Consistent marginals for the spin-½ Ising bond-alternating chain with a field along z

Each cell n ∈ ℤ has spins aₙ and bₙ of length ½ (ħ = 1), and

H = Σₙ [aˣₙbˣₙ + 0.5 bˣₙaˣₙ₊₁ − 0.75 (aᶻₙ + bᶻₙ)].

Bound the ground-state energy per cell, e, by requiring a cluster's density matrix to look translation invariant.

Gaps and percentages come from the printed, rounded numbers, unless stated otherwise.

On the consecutive sites a₁, b₁, a₂, b₂, a₃ (written a₁…a₃), sharing each term equally among its copies gives

K = (1/2) (aˣ₁bˣ₁ + aˣ₂bˣ₂) + (1/4) (bˣ₁aˣ₂ + bˣ₂aˣ₃) − (1/4) (aᶻ₁ + aᶻ₂ + aᶻ₃) − (3/8) (bᶻ₁ + bᶻ₂),

whose translates add up to H. The sectors of K begin at −0.812262 for even parity of the number of steps down from all spins up and −0.660 for odd. So e ≥ −0.81227 (bounds are verified and rounded outwards). Averaged over translations, the true state has the same reduced density matrix (marginal) on a₁b₁a₂ and a₂b₂a₃, and minimizing ⟨K⟩ under that condition raises the bound to −0.80276. To see what matters, each row below requires one more operator to have the same mean on all its copies in the cluster. Each was picked for its gain and simplicity, from up to 13 tried at that step.

operator | copies' means in the previous optimal density matrix | e ≥ | part of the full gain so far | lost if only this row is dropped (from unrounded values)
bᶻₙaᶻₙ₊₁ | 0.212, 0.230 | −0.80622 | 64% | 9%
aᶻₙ | 0.477, 0.448, 0.472 | −0.80405 | 86% | 16%
aᶻₙbᶻₙ | 0.244, 0.237 | −0.80291 | 98% | 12%

The multipliers of these conditions add terms that cancel between translates. Rounded, they give the certificate

K′ = 0.5 aˣ₁bˣ₁ + 0.5 aˣ₂bˣ₂ + 0.25 bˣ₁aˣ₂ + 0.25 bˣ₂aˣ₃ − 0.25 aᶻ₁ − 0.35 aᶻ₂ − 0.15 aᶻ₃ − 0.375 bᶻ₁ − 0.375 bᶻ₂ − 0.3 bᶻ₁aᶻ₂ + 0.3 bᶻ₂aᶻ₃ + 0.35 aᶻ₁bᶻ₁ − 0.35 aᶻ₂bᶻ₂.

The sectors of K′ begin at −0.803035 for even parity and −0.801 for odd. So e ≥ −0.80304. The last row's −0.80291 uses the multipliers before rounding, and the full −0.80276 uses all the conditions, in separate certificates.

On a₁…b₃, equal shares give −0.80768, and equal marginals on a₁…b₂ and a₂…b₃ give −0.80240.

operator | copies' means in the previous optimal density matrix | e ≥ | part of the full gain so far | lost if only this row is dropped (from unrounded values)
aᶻₙbᶻₙ | 0.240, 0.231, 0.240 | −0.80362 | 77% | 19%
aᶻₙ | 0.469, 0.462, 0.457 | −0.80335 | 82% | 16%
bᶻₙ | 0.455, 0.463, 0.472 | −0.80249 | 98% | 16%

Rounded, the multipliers of these conditions give

K″ = 0.35 aˣ₁bˣ₁ + 0.3 aˣ₂bˣ₂ + 0.35 aˣ₃bˣ₃ + 0.25 bˣ₁aˣ₂ + 0.25 bˣ₂aˣ₃ − 0.15 aᶻ₁ − 0.25 aᶻ₂ − 0.35 aᶻ₃ − 0.35 bᶻ₁ − 0.25 bᶻ₂ − 0.15 bᶻ₃ + 0.25 aᶻ₁bᶻ₁ − 0.5 aᶻ₂bᶻ₂ + 0.25 aᶻ₃bᶻ₃.

The sectors of K″ begin at −0.80269 for even parity and −0.796 for odd. So e ≥ −0.80269. The last row's −0.80249 uses the multipliers before rounding, and the full −0.80240 uses all the conditions, in separate certificates.

Matrix-product states of bond dimension χ give e ≤ −0.802082 (χ = 2) and −0.802092 (χ = 4 to 32). The best product state found has −0.750000, so the correlation energy is about 0.052092. The table's three lower bounds impose no condition, equal means for the terms of H, and equal marginals. The gap from the third to −0.802092 is given relative to the correlation energy.

best cluster tried of each length | states | no condition | terms of H | marginals | gap | time
a₁b₁a₂ | 8 | −0.820 | −0.814 | −0.814 | 23% | 0.03 s
a₁…b₂ | 16 | −0.813 | −0.8047 | −0.8047 | 5.0% | 0.03 s
a₁…a₃ | 32 | −0.81227 | −0.80287 | −0.80276 | 1.3% | 0.04 s
a₁…b₃ | 64 | −0.80768 | −0.80245 | −0.80240 | 0.59% | 0.05 s
a₁…a₄ | 128 | −0.8094 | −0.80225 | −0.802178 | 0.17% | 0.2 s
a₁…b₄ | 256 | −0.8059 | −0.802185 | −0.802135 | 0.083% | 1 s

Hence −0.802135 ≤ e ≤ −0.802092. The lower bound comes from the marginals on a₁…b₄, by a separate certificate that is not printed.

uncertified mean | optimum on 5 spins | on 8 | trial state
aˣₙbˣₙ | −0.083 | −0.082 | −0.081
bˣₙaˣₙ₊₁ | −0.050 | −0.046 | −0.046
aᶻₙ | 0.464 | 0.465 | 0.465
bᶻₙ | 0.463 | 0.465 | 0.465
bᶻₙaᶻₙ₊₁ | 0.222 | 0.223 | 0.223
aᶻₙbᶻₙ | 0.240 | 0.241 | 0.241

The optimum has entropy 0.13 bits on a₁…a₃ but 0.26 on a₁b₁a₂, a drop that no translation-invariant state can have. On a₁…b₄ the drop is 0.14 bits.

With coefficient g on O = aᶻₙ + bᶻₙ, equal marginals within a₁…a₄ and freshly optimized trial states with χ ≤ 16 give:

g | e ≥ | e ≤ | product state | gap | ⟨O⟩ at the optimum | in the trial state
−0.375 | −0.4844 | −0.4813 | −0.4688 | 25% | 0.664 | 0.684
−0.75 | −0.802178 | −0.802092 | −0.750000 | 0.17% | 0.930 | 0.930
−1.125 | −1.159720 | −1.159711 | −1.125000 | 0.026% | 0.969 | 0.969
−1.5 | −1.526037 | −1.526035 | −1.500000 | 0.0077% | 0.983 | 0.983
−2.25 | −2.267359 | −2.267358 | −2.250000 | 0.0058% | 0.992 | 0.992